Certifying the spin gap of the heptatrienyl radical in the Hubbard model

The molecule is C₇H₉, with the SMILES [CH2]C=CC=CC=C. Its seven carbons, numbered in that order, have one π orbital each, and the six bonds are 1–2–…–7. The Hamiltonian is H = −t Σ hᵢⱼ + U Σ nᵢ↑nᵢ↓, where hᵢⱼ = Σσ (c†ᵢσ cⱼσ + h.c.) hops along a bond. Here t = 1 and U = 1, so energies are in units of t.

For seven π electrons in this finite lattice model, E(S) is the lowest energy with total spin S. Which spin lies lowest, and by how much?

Bounds are rounded outwards (lower ones down, upper ones up, after a tiny safety margin that can shift even round values). Gaps and percentages come from the rounded numbers.

The Hückel levels are ±1.848, ±1.414, ±0.765 and 0, so seven free electrons leave an open shell, with one in the orbital at 0. That level is spanned by |1⟩ − |3⟩ + |5⟩ − |7⟩. Atoms 1, 3, 5 and 7 form one sublattice, against three in the other, so Lieb's theorem gives S = 1/2, but not the size of the gap.

S | multiplets | free electrons | E(S) ≤ (numerical eigenvector)
1/2 | 784 | −8.05 | −6.512
3/2 | 392 | −6.52 | −5.257
5/2 | 48 | −3.70 | −2.947
7/2 | 1 | 0.00 | 0.001

The trial states suggest Δ = E(3/2) − E(1/2) ≈ 1.255, but a positive lower bound on Δ needs a lower bound on E(3/2) above −6.512. We minimize ⟨H⟩ over moments for which ⟨A†B⟩ is a positive semidefinite matrix, and verify the dual solution in interval arithmetic. The sector enters as ⟨A†Z⟩ = 0 for Z = Σnᵢ − 7 and the total Sᶻ − S and S⁺, which annihilate a multiplet's top state. Moments are averaged over particle–hole conjugation and the symmetry (1↔7, 2↔6, 3↔5). Rung 0 draws A and B from 1, cᵢσ, nᵢ, nᵢ↑nᵢ↓, cᵢ↑cᵢ↓ and the spins Sᵢ, and each later rung adds a family, all together with adjoints, spin-rotated images and i ↔ j.

rung | added | moments | seconds | E(1/2) ≥ | E(3/2) ≥ | Δ ≥ | Δ ≤
0 | – | 101 and 101 | 0.2 | −8.055 | −6.524 | −0.012 | 2.798
1 | nᵢ↓cᵢ↑ on the 7 atoms | 134 and 134 | 0.2 | −6.601 | −5.345 | 1.167 | 1.344
2 | Sᶻᵢcⱼ↑ + S⁻ᵢcⱼ↓ on the 6 bonds | 230 and 230 | 0.4 | −6.549 | −5.291 | 1.221 | 1.292
3 | Sᶻᵢcₖ↑ + S⁻ᵢcₖ↓ on the 5 pairs i, k two bonds apart | 350 and 350 | 0.7 | −6.535 | −5.287 | 1.225 | 1.278
4 | c†ᵢσ cⱼσ′ and cᵢσ cⱼσ′ on the 6 bonds | 465 and 465 | 1.2 | −6.533 | −5.280 | 1.232 | 1.276
5 | c†ⱼ↓cᵢ↑cᵢ↓ on the 6 bonds | 622 and 622 | 2.0 | −6.525 | −5.269 | 1.243 | 1.268
6 | nᵢcⱼ↑ on the 6 bonds | 819 and 819 | 4.2 | −6.519 | −5.264 | 1.248 | 1.262

Rung 1 is the first to prove Δ > 0, and the last bracket is 1.1% as wide as the expected gap. For the other spins, rung 0 without the condition on S⁺ gives E(S) ≥ −3.696 for all S ≥ 5/2. So the ground state is a doublet, and these bounds put every other spin at least 1.248 higher. Here the sectors are small enough for verified Cholesky factorizations of H − E. With the numerical eigenvectors they give −6.5123 ≤ E(1/2) ≤ −6.5122 and −5.2578 ≤ E(3/2) ≤ −5.2577, so 1.2544 ≤ Δ ≤ 1.2546. The differences of each rung's two lower bounds, 1.256, 1.258, 1.248, 1.253, 1.256 and 1.255 from rung 1 on, are only estimates. At rung 6, a rotation-invariant mixture with only ⟨S²⟩ ≥ 15/4 has 388 moments and gives E(3/2) ≥ −5.926, a loss of 0.662. Keeping Sᶻ = 3/2 but dropping the condition on S⁺ gives −5.264, with no loss at these digits.

Some uncertified moments at rung 6, beside the symmetry-averaged trial states', are:

moment | S = 1/2, optimum | S = 1/2, trial | S = 3/2, optimum | S = 3/2, trial
⟨Sᶻ₁⟩ | 0.149 | 0.149 | 0.362 | 0.363
⟨Sᶻ₂⟩ | −0.027 | −0.028 | 0.110 | 0.108
⟨Sᶻ₃⟩ | 0.143 | 0.145 | 0.147 | 0.147
⟨Sᶻ₄⟩ | −0.030 | −0.031 | 0.262 | 0.264
⟨h₁₂⟩ | 1.591 | 1.596 | 0.910 | 0.910
⟨h₂₃⟩ | 1.074 | 1.071 | 1.390 | 1.399
⟨h₃₄⟩ | 1.285 | 1.286 | 0.901 | 0.895
electrons per orbital at −1.414 | 1.982 | 1.982 | 1.967 | 1.973
electrons per orbital at −0.765 | 1.963 | 1.967 | 1.020 | 1.013
electrons per orbital at 0.000 | 1.000 | 1.000 | 1.000 | 1.000
electrons per orbital at 0.765 | 0.037 | 0.033 | 0.981 | 0.987
electrons per orbital at 1.414 | 0.018 | 0.018 | 0.033 | 0.027

For other values of U the first rungs give these lower bounds on Δ.

U | E(1/2) ≤ | E(3/2) ≤ | difference | rung 1 | rung 2 | rung 3 | rung 4 | rung 5 | rung 6
2 | −5.267 | −4.231 | 1.036 | 0.801 | 0.947 | 0.955 | 0.967 | 0.998 | 1.011
4 | −3.583 | −2.861 | 0.722 | 0.338 | 0.597 | 0.611 | 0.619 | 0.651 | 0.673
8 | −2.048 | −1.631 | 0.417 | 0.096 | 0.315 | 0.346 | 0.352 | 0.362 | 0.376
16 | −1.067 | −0.850 | 0.217 | 0.045 | 0.152 | 0.180 | 0.185 | 0.187 | 0.190